The anatomy of a DQG certificate for the ozone radical cation (O₃⁺), (11e, 9o)

The model geometry is C2v, with these bond lengths in Å: O1–O2, O2–O3 1.19. Angle: O1–O2–O3 136°. H is the Coulomb Hamiltonian of 11 electrons in the 9 natural orbitals of a ²A₁ CASSCF/cc-pVDZ solution, with 6 inner orbitals (4 a₁, 2 b₂) kept full. This finite model is defined by its integrals in double precision, and its lower bounds say nothing about the continuum.

Orbitals (C2v labels; main atomic weights):
1 (a₁): in-plane π(O–O); O2 2p 46%, O1/O3 2p 42%
2 (b₁): π(O–O); O2 2p 65%, O1/O3 2p 34%
3 (b₂): σ(O–O); O1/O3 2p 55%, O2 2p 43%
4 (b₂): nonbonding; O1/O3 2p 98%
5 (a₂): nonbonding π; O1/O3 2p 100%
6 (a₁): in-plane π*(O–O); O1/O3 2p 80%, O2 2p 13%
7 (b₁): π*(O–O); O1/O3 2p 65%, O2 2p 34%
8 (a₁): σ*(O–O); O1/O3 2p 50%, O2 2s 22%
9 (b₂): σ*(O–O); O2 2p 42%, O1/O3 2p 41%

The determinant Φ with occupations |222221000⟩ and unpaired spins up lies at −223.7903 hartree. E is H's lowest doublet eigenvalue, in millihartree (mEh) from there, and −E will be called the correlation energy. Which spin and symmetry blocks of the D, Q and G conditions carry the lower bound, and which squares hold its slack?

Energy bounds are rounded outwards (lower ones down, upper ones up). The gaps and percentages that follow come from the printed numbers, except the channels' shares in Φ and Ψ, which are rounded to add up to 100%.

⟨H⟩ is linear in the one- and two-electron density matrices (the moments), so its minimum under conditions that every state obeys is a lower bound, here certified in interval arithmetic. The minimizing moments are called the optimum. With annihilators a, occupations n = a†a and their total N, ⟨B†B⟩ ≥ 0 for any linear combination B of monomials aa (D), a†a† (Q) or a†a (G). For aaa (T1) or a†aa (T2), the three-electron terms cancel in ⟨B†B + BB†⟩ ≥ 0. T2′ is ⟨B†B + CC†⟩ ≥ 0, where C is of type a†aa and B adds single annihilators to it. The moments are averaged over the doublet (Φ's and Ψ's below, too), and obey the sum rules ⟨S²⟩ = 3/4 and ⟨X(N − 11)⟩ = 0 for X = 1 or a†a. So the 11 electrons form 35/2 singlet and 75/2 triplet pairs, and the 7 holes 15/2 and 27/2. The singlet operators are P(p,q) = (a_p↑a_q↓ + a_q↑a_p↓)/√2, P(p,p) = a_p↑a_p↓ and C(p,q) = (a†_p↑a_q↑ + a†_p↓a_q↓)/√2, and the triplets are represented by R(p,q) = a_p↑a_q↑ and M(p,q) = a†_p↑a_q↓. Each condition thus splits into a singlet and a triplet channel, which are matrices with a row for each operator.

Full CI (1,524 ²A₁ functions) gives a state Ψ with the leading weights |222221000⟩ 0.824, |222112100⟩ 0.055, |222201200⟩ 0.037, |202221200⟩ 0.0069, |211221101⟩ 0.0067, |212112200⟩ 0.0067 and occupations 1.973, 1.960, 1.957, 1.907, 1.831, 1.073, 0.209, 0.056, 0.034. Another doublet lies only about 71 mEh higher, so an optimum may resemble a mixture of states more than Ψ. Ψ proves E ≤ −280.87 and is numerically exact, so a lower bound's gap to that is its own slack. DQG gives E ≥ −327.2 in 0.4 s, a gap of 46.33 mEh, or 16% of the correlation energy.

The multipliers found write H − L = Σ w B†B, with L the bound and w ≥ 0 in mEh, up to the sum rules and the spin average. So in Φ the squares add up to −L = 327.2 mEh. These are the largest, with the leading terms of each normalized B (all such details are uncertified).
block | terms of B that annihilate Φ | its other terms | w | ⟨B†B⟩ in Φ | product
G singlet B₂ | 0.41 C(3,8) − 0.38 C(5,7) − 0.31 C(4,6) + … | −0.22 C(6,4) − 0.21 C(7,5) − 0.09 C(9,6) + 0.08 C(8,3) − 0.06 C(8,4) + … | 1991 | 0.084 | 167
G singlet A₁ | 0.60 C(3,9) − 0.55 C(1,8) + 0.37 C(2,7) + … | 0.16 C(5,5) + 0.16 C(7,2) + 0.15 C(4,4) + 0.12 C(9,3) − 0.12 C(1,1) + … | 1593 | 0.056 | 89.2
Q singlet A₁ | 0.55 P†(1,1) + 0.50 P†(2,2) + 0.46 P†(3,3) + … | 0.15 P†(7,7) + 0.12 P†(8,8) + 0.07 P†(9,9) + … | 307 | 0.039 | 12.0
G triplet A₁ | 0.63 M(3,9) − 0.60 M(1,8) + 0.35 M(2,7) + … | −0.08 M(9,3) + 0.08 M(8,1) − 0.07 M(7,2) + 0.05 M(8,6) − 0.03 M(6,6) + … | 461 | 0.019 | 8.76
That is 85% of the sum.

In Ψ they add up to the gap, and the bound would be exact if every B annihilated Ψ. These are the largest there.
block | terms of B that annihilate Φ | its other terms | w | ⟨B†B⟩ in Ψ | product
G singlet B₂ | 0.41 C(3,8) − 0.38 C(5,7) − 0.31 C(4,6) + … | −0.22 C(6,4) − 0.21 C(7,5) − 0.09 C(9,6) + 0.08 C(8,3) − 0.06 C(8,4) + … | 1991 | 0.0038 | 7.57
G singlet A₁ | 0.60 C(3,9) − 0.55 C(1,8) + 0.37 C(2,7) + … | 0.16 C(5,5) + 0.16 C(7,2) + 0.15 C(4,4) + 0.12 C(9,3) − 0.12 C(1,1) + … | 1593 | 0.0027 | 4.30
G triplet A₁ | 0.55 M(9,9) + 0.54 M(3,3) + 0.51 M(8,8) + … | 0.03 M(6,6) + 0.02 M(9,3) − 0.01 M(8,1) + 0.01 M(9,4) + … | 612 | 0.0042 | 2.57
G singlet B₂ | 0.49 C(8,9) + 0.40 C(5,7) − 0.37 C(1,3) + … | 0.12 C(6,4) + 0.11 C(7,5) − 0.03 C(8,3) + 0.03 C(9,6) + 0.02 C(8,4) + … | 302 | 0.0056 | 1.69
That is 35% of the sum.

Each channel's share of those two sums, over all its squares before rounding, and the bound without it:
channel | rows | in Φ | in Ψ | E ≥ without it | factor on the gap
D singlet | 45 | 3% | 4% | −331.5 | ×1.09
D triplet | 36 | < 1% | < 1% | −327.2 | ×1.00
Q singlet | 45 | 9% | 13% | −365.0 | ×1.82
Q triplet | 36 | 1% | 8% | −334.6 | ×1.16
G singlet | 81 | 82% | 54% | −1977 | ×36.6
G triplet | 81 | 5% | 21% | −348.4 | ×1.46

Without the G singlet, the optimum violates G, for example on orbitals 5 [nonbonding π], 7 [π*(O–O)] and 8, 9 [σ*(O–O)]. Take B₁ = a†₇↓a₅↓, B₂ = a†₅↑a₇↑ and B₃ = a†₈↓a₉↓.
rounded mean of | Ψ | optimum
B₁†B₁ = n₅↓(1−n₇↓) = n₅↓ − n₅↓n₇↓ | 0.893 | 0.553
B₂†B₂ = (1−n₅↑)n₇↑ = n₇↑ − n₅↑n₇↑ | 0.082 | 0.264
B₃†B₃ = (1−n₈↓)n₉↓ = n₉↓ − n₈↓n₉↓ | 0.015 | 0.028
B₁†B₂ = a†₅↓a₇↓a†₅↑a₇↑ = a†₅↑a†₅↓a₇↓a₇↑ | −0.185 | −0.396
B₁†B₃ = a†₅↓a₇↓a†₈↓a₉↓ = a†₅↓a†₈↓a₉↓a₇↓ | 0.000 | 0.138
B₂†B₃ = a†₇↑a₅↑a†₈↓a₉↓ = a†₇↑a†₈↓a₉↓a₅↑ | −0.001 | 0.120
For B = B₁ + B₂ − B₃, the last column gives ⟨B†B⟩ = 0.553 + 0.264 + 0.028 − 2×0.396 − 2×0.138 − 2×0.120 = −0.463, against 0.622 in Ψ.

Without the Q singlet, the optimum violates Q, for example on orbitals 4 [nonbonding] and 6 [in-plane π*(O–O)]. Take B₁ = a†₄↑a†₄↓ and B₂ = a†₆↑a†₆↓.
rounded mean of | Ψ | optimum
B₁†B₁ = (1−n₄↑)(1−n₄↓) = 1 − n₄↑ − n₄↓ + n₄↑n₄↓ | 0.005 | −0.018
B₂†B₂ = (1−n₆↑)(1−n₆↓) = 1 − n₆↑ − n₆↓ + n₆↑n₆↓ | 0.005 | −0.029
B₁†B₂ = a₄↓a₄↑a†₆↑a†₆↓ = a†₆↑a†₆↓a₄↓a₄↑ | −0.002 | −0.163
The last column's −0.029 for B₂ is already impossible, and the cross term makes it worse. For B = B₁ + B₂, ⟨B†B⟩ = −0.018 − 0.029 − 2×0.163 = −0.373, against 0.006 in Ψ.

Without the G triplet, the optimum violates G, for example on orbitals 8, 9 [σ*(O–O)]. Take B₁ = a†₉↑a₉↓ and B₂ = a†₈↑a₈↓.
rounded mean of | Ψ | optimum
B₁†B₁ = (1−n₉↑)n₉↓ = n₉↓ − n₉↑n₉↓ | 0.013 | 0.000
B₂†B₂ = (1−n₈↑)n₈↓ = n₈↓ − n₈↑n₈↓ | 0.019 | −0.002
B₁†B₂ = a†₉↓a₉↑a†₈↑a₈↓ = a†₈↑a†₉↓a₉↑a₈↓ | −0.002 | −0.008
The last column's −0.002 for B₂ is already impossible, and the cross term makes it worse. For B = B₁ + B₂, ⟨B†B⟩ = 0.000 − 0.002 − 2×0.008 = −0.018, against 0.028 in Ψ.

Without the Q triplet, the optimum violates Q, for example on orbitals 2 [π(O–O)] and 7 [π*(O–O)]. For B = a†₂↑a†₇↑, B†B = (1−n₂↑)(1−n₇↑) = 1 − n₂↑ − n₇↑ + n₂↑n₇↑ has the mean 0.001 in Ψ, but −0.008 in that optimum.

Without the D singlet, the optimum violates D, for example on orbitals 3 [σ(O–O)], 6 [in-plane π*(O–O)] and 9 [σ*(O–O)]. Take B₁ = a₃↓a₃↑, B₂ = a₆↓a₆↑ and B₃ = a₉↓a₉↑.
rounded mean of | Ψ | optimum
B₁†B₁ = n₃↑n₃↓ | 0.963 | 0.966
B₂†B₂ = n₆↑n₆↓ | 0.078 | 0.117
B₃†B₃ = n₉↑n₉↓ | 0.004 | 0.011
B₁†B₂ = a†₃↑a†₃↓a₆↓a₆↑ | 0.001 | 0.007
B₁†B₃ = a†₃↑a†₃↓a₉↓a₉↑ | −0.054 | −0.095
B₂†B₃ = a†₆↑a†₆↓a₉↓a₉↑ | −0.002 | −0.037
For B = B₁ + 2B₂ + 7B₃, the last column gives ⟨B†B⟩ = 0.966 + 4×0.117 + 49×0.011 + 4×0.007 − 14×0.095 − 28×0.037 = −0.365, against 0.663 in Ψ.

Dropping a single symmetry block of G gives these lower bounds, and factors on the gap.
symmetry | rows | singlet | triplet
A₁ | 23 | −873 (×12.8) | −341.9 (×1.32)
A₂ | 18 | −334.4 (×1.16) | −327.5 (×1.01)
B₁ | 18 | −338.2 (×1.24) | −327.8 (×1.01)
B₂ | 22 | −1831 (×33.5) | −332.6 (×1.12)

Adding three-index channels to DQG, one at a time:
added | rows | E ≥ | gap closed | seconds
T1 doublet | 240 | −317.0 | 22% | 1.0
T1 quartet | 84 | −322.1 | 11% | 0.6
T2′ doublet | 738 | −286.40 | 88% | 4.8
T2′ quartet | 324 | −311.5 | 34% | 0.9
all four | 1386 | −286.39 | 88% | 5.9